The best shape of cluster for the t–J model on the square lattice with diagonal bonds at n = 3/4

Spin-½ electrons move on an infinite two-dimensional lattice, and the operators c are projected so that no site is doubly occupied. The bond vectors, in the lattice basis, are of two types:
  α (sides): (1,0), (0,1), with t = −1, J = 0.4
  β (diagonals): (1,1), (1,−1), with t = −0.25, J = 0.03
Each site has eight bonds.

  H = Σ_bonds [−t T_ij + J(S_i·S_j − (1/4) n_i n_j)],

with T_ij = Σ_σ (c†_iσ c_jσ + h.c.), n_i = n_i↑ + n_i↓ and S_i the spin at i. There are n = 3/4 electrons per site, and e is the ground-state energy per site.

Which of these clusters of seven sites gives the highest lower bound on e? Sites are named by position, so 10 is the site at (1,0).
  (a) 03 04 10 12 21 30 32
  (b) 01 02 03 10 13 21 24
  (c) 00 01 02 03 04 12 21
  (d) 00 01 03 10 11 12 23
  (e) 00 01 02 11 20 21 22
  (f) 01 02 03 10 12 13 22
  (g) 00 01 02 10 11 12 20
  (h) 00 01 02 10 11 12 21
  (i) 01 02 10 11 12 20 21

Bounds are rounded outwards (lower ones down, upper ones up). Gaps come from the printed numbers.

Averaging a ground state over the lattice's symmetries keeps its energy and gives equivalent terms equal means. So if a cluster operator h has the same total coefficient, for each type of term, as one cell of H − μ Σ n_i, then e − 0.75μ = ⟨h⟩, which is at least the lowest level λ of h over all sectors of particle number and Sᶻ. Each bound has its own best μ, and a cluster's means refer to a mixture of the lowest states of h with the right density. A cell has two α bonds and two β bonds, so with the sites numbered as listed, equal weights are:
cluster | bonds | shape | weight of a bond (α, β) | of a site
(a) | α 12, β 14 35 45 56 57 | tree | 2, 2/5 | 1/7
(b) | α 12 23 35, β 14 25 46 57 | triangle, four dangling sites | 2/3, 1/2 | 1/7
(c) | α 12 23 34 36 45, β 26 46 67 | two triangles, three dangling sites | 2/5, 2/3 | 1/7
(d) | α 12 14 25 45 56, β 15 24 26 36 67 | five triangles, two dangling sites | 2/5, 2/5 | 1/7
(e) | α 12 23 24 46 56 67, β 14 34 45 47 | four triangles | 1/3, 1/2 | 1/7
(f) | α 12 23 25 36 56 57, β 14 15 26 35 67 | six triangles, one dangling site | 1/3, 2/5 | 1/7
(g) | α 12 14 23 25 36 45 47 56, β 15 24 26 35 57 | nine triangles | 1/4, 2/5 | 1/7
(h) | α 12 14 23 25 36 45 56 57, β 15 24 26 35 47 67 | ten triangles | 1/4, 1/3 | 1/7
(i) | α 12 14 25 34 36 45 47 67, β 13 15 24 37 46 57 | ten triangles | 1/4, 1/3 | 1/7

Upper bounds come from trial states. Uncorrelated sites, filled at random, have energy −387/3200. A Fermi sea with one fixed spin direction on each site (a net spin of 0.38 per site) gives e ≤ −0.7542. Separate strips holding 13/16 of the bonds, in matrix-product states of bond dimension 120, give e ≤ −0.7937. A gap is the distance from a lower bound to −0.7937, relative to the energy −387/3200 + 0.7937 ≈ 0.6728 gained over the uncorrelated sites.

Each bound is at its best μ. N lists the particle numbers in one optimal mixture, with uncertified probabilities.
cluster | equal weights | optimized weights | gap | N | seconds
(a) | −2.1720 | −1.6262 | 124% | 5 (0.75), 6 (0.25) | 0.5
(b) | −1.5459 | −1.2891 | 74% | 4 (0.02), 5 (0.71), 6 (0.27) | 2
(c) | −1.3548 | −1.1781 | 57% | 4 (0.223), 5 (0.303), 6 (0.474) | 0.5
(d) | −1.2747 | −1.0892 | 44% | 4 (0.04), 5 (0.66), 6 (0.30) | 4
(e) | −1.2732 | −1.1695 | 56% | 5 (0.75), 6 (0.25) | 0.4
(f) | −1.2009 | −1.0577 | 39% | 4 (0.123), 5 (0.504), 6 (0.373) | 2
(g) | −1.0919 | −1.0188 | 33% | 5 (0.75), 6 (0.25) | 2
(h) | −1.0672 | −1.0046 | 31% | 4 (0.03), 5 (0.69), 6 (0.28) | 1
(i) | −1.0575 | −1.0178 | 33% | 4 (0.06), 5 (0.63), 6 (0.31) | 0.6

Cluster (h) is best after optimization, while with equal weights (i) is best. Here a cluster with more bonds always gives the better optimized bound. Reweighting helps (a) most, by 0.5458.

The weights of (a), at μ = 2.86, round to
  h = 2 T_12 + 0.17 T_14 + 0.2(T_35 + T_56 + T_57)/3 + 0.13 T_45 + 0.8 S_1·S_2 − 0.09 S_1·S_4 + 0.1(S_3·S_5 + S_5·S_6 + S_5·S_7)/3 + 0.05 S_4·S_5 − 0.2 n_1 n_2 − 0.22 n_1 n_4 + 0.1(n_3 n_5 + n_5 n_6 + n_5 n_7)/3 + 0.105 n_4 n_5 − 1.12 n_1 − 1.12 n_2 − 0.16(n_3 + n_6 + n_7)/3 − 0.09 n_4 − 0.37 n_5.
With 0, 1, 2, … electrons the lowest levels are about 0.00, −3.12, −3.59, −3.72, −3.758, −3.771, −3.772, −3.734. The proved minimum gives e ≥ −3.7716 + 2.86 × 0.75 = −1.6266. A separate certificate, not shown, has less rounded coefficients, and its own minimum over all particle numbers gives −1.6262.

The weights of (i), at μ = 1.058, round to
  h = 0.721(T_12 + T_25 + T_36 + T_67)/4 + 1.279(T_14 + T_34 + T_45 + T_47)/4 + 0.097(T_13 + T_57)/2 + 0.193(T_15 + T_37)/2 + 0.21(T_24 + T_46)/2 + 0.287(S_1·S_2 + S_2·S_5 + S_3·S_6 + S_6·S_7)/4 + 0.513(S_1·S_4 + S_3·S_4 + S_4·S_5 + S_4·S_7)/4 − 0.029(S_1·S_3 + S_5·S_7)/2 + 0.003(S_1·S_5 + S_3·S_7)/2 + 0.086(S_2·S_4 + S_4·S_6)/2 − 0.505(n_1 n_2 + n_2 n_5 + n_3 n_6 + n_6 n_7)/4 + 0.305(n_1 n_4 + n_3 n_4 + n_4 n_5 + n_4 n_7)/4 − 0.082(n_1 n_3 + n_5 n_7)/2 − 0.35(n_1 n_5 + n_3 n_7)/2 + 0.417(n_2 n_4 + n_4 n_6)/2 + 0.298(n_1 + n_3 + n_5 + n_7)/4 − 0.143(n_2 + n_6)/2 − 1.213 n_4.
The levels are about 0.00, −1.46, −1.60, −1.72, −1.811, −1.811, −1.811, −1.58. The proved minimum gives e ≥ −1.8115 + 1.058 × 0.75 = −1.0180. A separate certificate with less rounded coefficients gives −1.0178.

For (h), at μ = 1.172, h is the sum over rows of the coefficient times the average of the operators.
operators | equal share | mean at equal shares (uncertified) | optimized coefficient, rounded
T_ij on α bonds, total 2:
  T_12, T_23 | 1/4 | −0.44 | 0.484
  T_14, T_36 | 1/4 | −0.41 | 0.321
  T_25 | 1/8 | −0.36 | 0.444
  T_45, T_56 | 1/4 | −0.44 | 0.565
  T_57 | 1/8 | −0.45 | 0.186
T_ij on β bonds, total 0.5:
  T_15, T_35 | 1/3 | −0.06 | 0.235
  T_24, T_26 | 1/3 | −0.01 | 0.232
  T_47, T_67 | 1/3 | −0.26 | 0.033
S_i·S_j on α bonds, total 0.8:
  S_1·S_2, S_2·S_3 | 1/4 | −0.16 | 0.161
  S_1·S_4, S_3·S_6 | 1/4 | −0.13 | 0.123
  S_2·S_5 | 1/8 | −0.01 | 0.294
  S_4·S_5, S_5·S_6 | 1/4 | −0.01 | 0.219
  S_5·S_7 | 1/8 | −0.04 | 0.003
n_i n_j on α bonds, total −0.2:
  n_1 n_2, n_2 n_3 | 1/4 | 0.50 | −0.045
  n_1 n_4, n_3 n_6 | 1/4 | 0.53 | −0.125
  n_2 n_5 | 1/8 | 0.44 | −0.108
  n_4 n_5, n_5 n_6 | 1/4 | 0.45 | 0.035
  n_5 n_7 | 1/8 | 0.50 | 0.043
S_i·S_j on β bonds, total 0.06:
  S_1·S_5, S_3·S_5 | 1/3 | −0.01 | 0.008
  S_2·S_4, S_2·S_6 | 1/3 | −0.05 | 0.057
  S_4·S_7, S_6·S_7 | 1/3 | 0.08 | −0.005
n_i n_j on β bonds, total −0.015:
  n_1 n_5, n_3 n_5 | 1/3 | 0.49 | 0.277
  n_2 n_4, n_2 n_6 | 1/3 | 0.53 | −0.086
  n_4 n_7, n_6 n_7 | 1/3 | 0.60 | −0.206
n_i, total −1.172:
  n_1, n_3 | 2/7 | 0.76 | −0.37
  n_2 | 1/7 | 0.73 | −0.151
  n_4, n_6 | 2/7 | 0.76 | 0.025
  n_5 | 1/7 | 0.66 | −0.739
  n_7 | 1/7 | 0.83 | 0.063
The levels are about 0.00, −1.08, −1.60, −1.78, −1.883, −1.884, −1.884, −1.74. The proved minimum gives e ≥ −1.8837 + 1.172 × 0.75 = −1.0047. A separate certificate with less rounded coefficients gives −1.0046. Equal weights let ⟨T_24⟩ exceed ⟨T_47⟩ by 0.25, and the optimum brings both to about −0.06.

The gap 0.2109 of (h) splits among the terms of H by the difference of their uncertified means:
term | coefficient per site | mean in the bound | in the best trial state | part of the gap
T_ij on α bonds | 2 | −0.3867 | −0.2980 | 0.177
T_ij on β bonds | 0.5 | −0.0641 | −0.0497 | 0.007
S_i·S_j on α bonds | 0.8 | −0.1060 | −0.0703 | 0.029
Three smaller terms, not listed, make up −0.002.

Two shapes can share H, each adding its own λ. Pairing (h) with (a), (b), (c), (d), (e), (f), (g) or (i) gains nothing at this precision.

Result: −1.0046 ≤ e ≤ −0.7937, a gap of 31%. The lower bound comes from the separate certificate for cluster (h). The best mean-field energy found, −0.7542, is too high by 0.0395 to 0.2504.

With J tripled, the optimized bounds become (a) −2.4599, (b) −1.8050, (c) −1.6741, (d) −1.5845, (e) −1.6678, (f) −1.5621, (g) −1.5375, (h) −1.4893 and (i) −1.4943, so the lead is unchanged.